Frustrated O(4) quantum rotors on the face-centred cubic lattice

Each site of the infinite face-centred cubic lattice has a unit vector n with 4 components, whose squared angular momentum L² has levels l(l + 2). A site has 12 neighbours.
H = ½ Σ L_i² + Σ_⟨ij⟩ n_i·n_j.
Bound the ground-state energy per site, e.

Bounds are rounded outwards (lower ones down, upper ones up). Gaps come from the printed bounds.

Write the coupling as −6n·γn, where the matrix γ has −1/12 on bonds. Since (Σ n)² ≥ 0 on each tetrahedron, −1 ≤ γ ≤ 1/3, and dropping L² gives e ≥ −2. Next give each bond the share |γ_ij| of its ends' kinetic energy. Its ground state is rotation invariant, and there it is |γ_ij| times the pendulum L² − 12 cos θ, with cos θ = −n_i·n_j, which is tridiagonal on the zonal harmonics C_l, since cos θ C_l = ((l + 2)C_(l+1) + l C_(l−1))/(2l + 2). Its off-diagonal entries are negative, so putting any positive numbers in place of the C_l bounds it by the least ratio of a row's value to its C_l. Successive ratios C_l/C_(l−1) = 0.498, 0.329, 0.228, 0.166, 0.148, 1, 1, … give at least −5.987. The shares add up to ½ per site, so e ≥ −2.994.

Completing a square gives L_i² ≥ div F_i − F_i² for any tangent field F_i. For a matrix B = b(γ), let F_i be the part of (Bn)_i tangent to the sphere, and s = n_i·(Bn)_i. Then L_i² ≥ 3(B_ii − s) + s² − (Bn)_i², and s² − 3s ≥ −9/4. What is left of H is a quadratic form in unit vectors, which its extreme eigenvalue bounds, so
e ≥ (3/2) tr b − 9/8 − ½ max(b² + 12γ),
with the trace taken per site and the maximum over −1 ≤ γ ≤ 1/3. Closed walks give tr γ² = 12/12² = 1/12, tr γ³ = −48/12³ = −1/36, tr γ⁴ = 540/12⁴, tr γ⁵ = −4320/12⁵ and tr γ⁶ = 42240/12⁶, while tr γ = 0.
b = 1.96 − 2.22γ has tr b = 1.96 and b² + 12γ = 3.8416 + 3.2976γ + 4.9284γ² ≤ 5.489, so e ≥ −0.930.
b = 2.16 − 3.05γ − 1.85γ² has tr b ≈ 2.00583 and b² + 12γ = 4.6656 − 1.176γ + 1.3105γ² + 11.285γ³ + 3.4225γ⁴ ≤ 4.88, so e ≥ −0.557.
b = 2.15 − 2.97γ − 2.57γ² − 1.53γ³ has tr b ≈ 1.97833 and b² + 12γ = 4.6225 − 0.771γ − 2.2301γ² + 8.6868γ³ + 15.6931γ⁴ + 7.8642γ⁵ + 2.3409γ⁶ ≤ 4.672, so e ≥ −0.494.
The spherical model's b = √(4.251 − 12γ) has tr b ≥ 1.8889 by Gauss quadrature, so e ≥ −0.418.

From above, independent rotors with |ψ|² = exp(κ cos θ), about axes that sum to zero on each tetrahedron, have ⟨cos θ⟩ = m(κ) = I₂(κ)/I₁(κ) and energy (3/8)κm − 2m². At κ = 2, m = 0.4331 and e ≤ −0.050. Let |ψ|² be the distribution of the directions of Gaussian vectors, each component with covariance R = (4 + 0.93 − 12γ)^(−1/2). Their correlation ρ ≤ −0.08989 across bonds gives ⟨n_i·n_j⟩ = (9π/32)ρ ₂F₁(½, ½; 3; ρ²) ≤ −0.07947. The kinetic energy is ⅛ of the Fisher information under rotations, which forgetting the lengths can't raise. So it is at most (3/2)(R_ii (R⁻¹)_ii − 1) ≤ 0.2057, and e ≤ 0.2057 − 6 × 0.07947 ≤ −0.271.

The table collects the lower bounds, by the degree of b. Gaps to −0.271 are relative to the best trial state's |e|, 0.271.
method | e ≥ | gap | seconds
single bonds | −2.994 | 1005% | –
degree 1 | −0.930 | 243% | 0.007
degree 2 | −0.557 | 106% | 0.007
degree 3 | −0.494 | 82% | 0.01
degree 5 | −0.438 | 62% | 0.03
degree 8 | −0.421 | 55% | 0.1
square root | −0.418 | 54% | 0.1
So −0.418 ≤ e ≤ −0.271. Second-order perturbation theory gives −(6 × 1)/12 ≈ −0.500, below the proved floor.

With N components, the coupling scaled as N(N − 1), and the better lower bound's gap relative to the size of the upper bound:
N | factor | e ≥ (bonds) | e ≥ (square root) | e ≤ | state | gap
2 | 1/6 | −0.536 | −0.093 | −0.036 | Gaussian | 158%
3 | 1/2 | −1.532 | −0.228 | −0.126 | Gaussian | 81%
5 | 5/3 | −4.922 | −0.664 | −0.471 | Gaussian | 41%
9 | 6 | −17.32 | −2.21 | −1.83 | Gaussian | 21%
16 | 20 | −57.02 | −7.08 | −6.36 | Gaussian | 11%
32 | 248/3 | −233.70 | −28.55 | −27.01 | Gaussian | 5.7%